Glauber dynamics of a lattice gas on the square bilayer

Every site of the square bilayer (each site has 4 in-plane bonds and 1 interlayer bond) has a particle (●) or none (○). A configuration's weight has a factor 1/3 per in-plane bond with both ends occupied, 2 per interlayer bond with both ends occupied and 3 per particle. At rate 1 each site is redrawn given the rest. Bound the generator's least nonzero decay rate Δ, for all large periodic systems whose sides are multiples of 6 cells.

All bounds and ranges are rounded outwards (lower limits down, upper ones up).

Dobrushin's bound. A one-site difference between two coupled copies heals at rate 1. It spreads to a neighbour no faster than its influence, the total variation by which it changes that neighbour's law. So Δ ≥ 1 − Σ influence. Throughout, outside neighbours are treated as independent, even if shared or adjacent, which only adds cases. A site's law, as one neighbour (the partner) changes, with one row for each value of its odds:
other neighbours | odds ●:○ without the partner | P(●) if the partner is ●, ○ | influence
in-plane bond:
in-plane ●●●, interlayer ● | 2:9 | 2/29, 2/11 | 36/319
in-plane ●●●, interlayer ○ | 1:9 | 1/28, 1/10 | 9/140
in-plane ●●○, interlayer ● | 2:3 | 2/11, 2/5 | 12/55
in-plane ●●○, interlayer ○ | 1:3 | 1/10, 1/4 | 3/20
in-plane ●○○, interlayer ● | 2:1 | 2/5, 2/3 | 4/15
in-plane ●○○, interlayer ○ | 1:1 | 1/4, 1/2 | 1/4
in-plane ○○○, interlayer ● | 6:1 | 2/3, 6/7 | 4/21
in-plane ○○○, interlayer ○ | 3:1 | 1/2, 3/4 | 1/4
interlayer bond:
in-plane ●●●● | 1:27 | 2/29, 1/28 | 27/812
in-plane ●●●○ | 1:9 | 2/11, 1/10 | 9/110
in-plane ●●○○ | 1:3 | 2/5, 1/4 | 3/20
in-plane ●○○○ | 1:1 | 2/3, 1/2 | 1/6
in-plane ○○○○ | 3:1 | 6/7, 3/4 | 3/28
Here 1 − (4·4/15 + 1·1/6) is −7/30, so it fails.

Pairs. Minus the generator is a sum H of projectors hₓ = 1 − (conditional average over site x), which commute unless adjacent, so H² ≥ H + Σ{h,h′} over bonds. Also {h,h′} ≥ −c(h + h′), with c the two sites' maximal correlation given the rest. The largest distinct values:
bond | their odds without each other | joint weights | c²
in-plane | 2:1, 2:1 | [[4,6], [6,3]] | 24²/(10·9·10·9) = 16/225
interlayer | 1:1, 1:1 | [[2,1], [1,1]] | 1²/(3·2·3·2) = 1/36
So the largest c on each bond equals the largest influence, and this gains nothing on Dobrushin.

Clusters. A semidefinite program shares the products in H² among the bonds and the connected sets of k sites, so that each set's Σb{h,h′} + Σah is ≥ 0 for every boundary. Then Δ ≥ 1 − Σa, summed over the sets that contain a site.
k | shapes | boundary cases | Δ ≥ (each a constant) | Δ ≥ (each a depends on the neighbours) | unknowns in the latter | seconds
2 | 2 | 51 | fails (≈ −0.23) | fails (≈ −0.077) | 26 | 0.02
3 | 2 | 427 | fails (≈ −0.20) | fails (≈ −0.046) | 107 | 0.4
4 | 7 | 4042 | fails (≈ −0.16) | fails (≈ −0.027) | 299 | 57

Upper bound. Δ ≤ ⟨H²⟩/⟨H⟩ for any test function. Take Σεₓuₓ, with u = 1, 0 on ●, ○ and ε changing sign across in-plane bonds only. With dₓ = hₓuₓ, the ratio is 1 + 2Σ_bonds Re(ε*ε′)⟨dd′⟩/Σ_sites |ε|²⟨d²⟩. Each average lies between its extremes over all boundary conditions of a surrounding patch:
patch | ⟨d²⟩ | ⟨dd′⟩ in-plane | ⟨dd′⟩ interlayer | Δ ≤
10 sites (0.02 s) | 0.086 to 0.216 | 0.018 to 0.0502 | −0.0308 to −0.0067 | 0.636
14 sites (0.05 s) | 0.096 to 0.199 | 0.0192 to 0.0486 | −0.0305 to −0.0076 | 0.576
20 sites (0.7 s) | 0.102 to 0.195 | 0.0224 to 0.0439 | −0.0275 to −0.0088 | 0.496
Per cell, the last is 1 + (−8·0.0224 − 2·0.0088)/(2·0.195). So Δ ≤ 0.496, and none of these lower bounds is positive.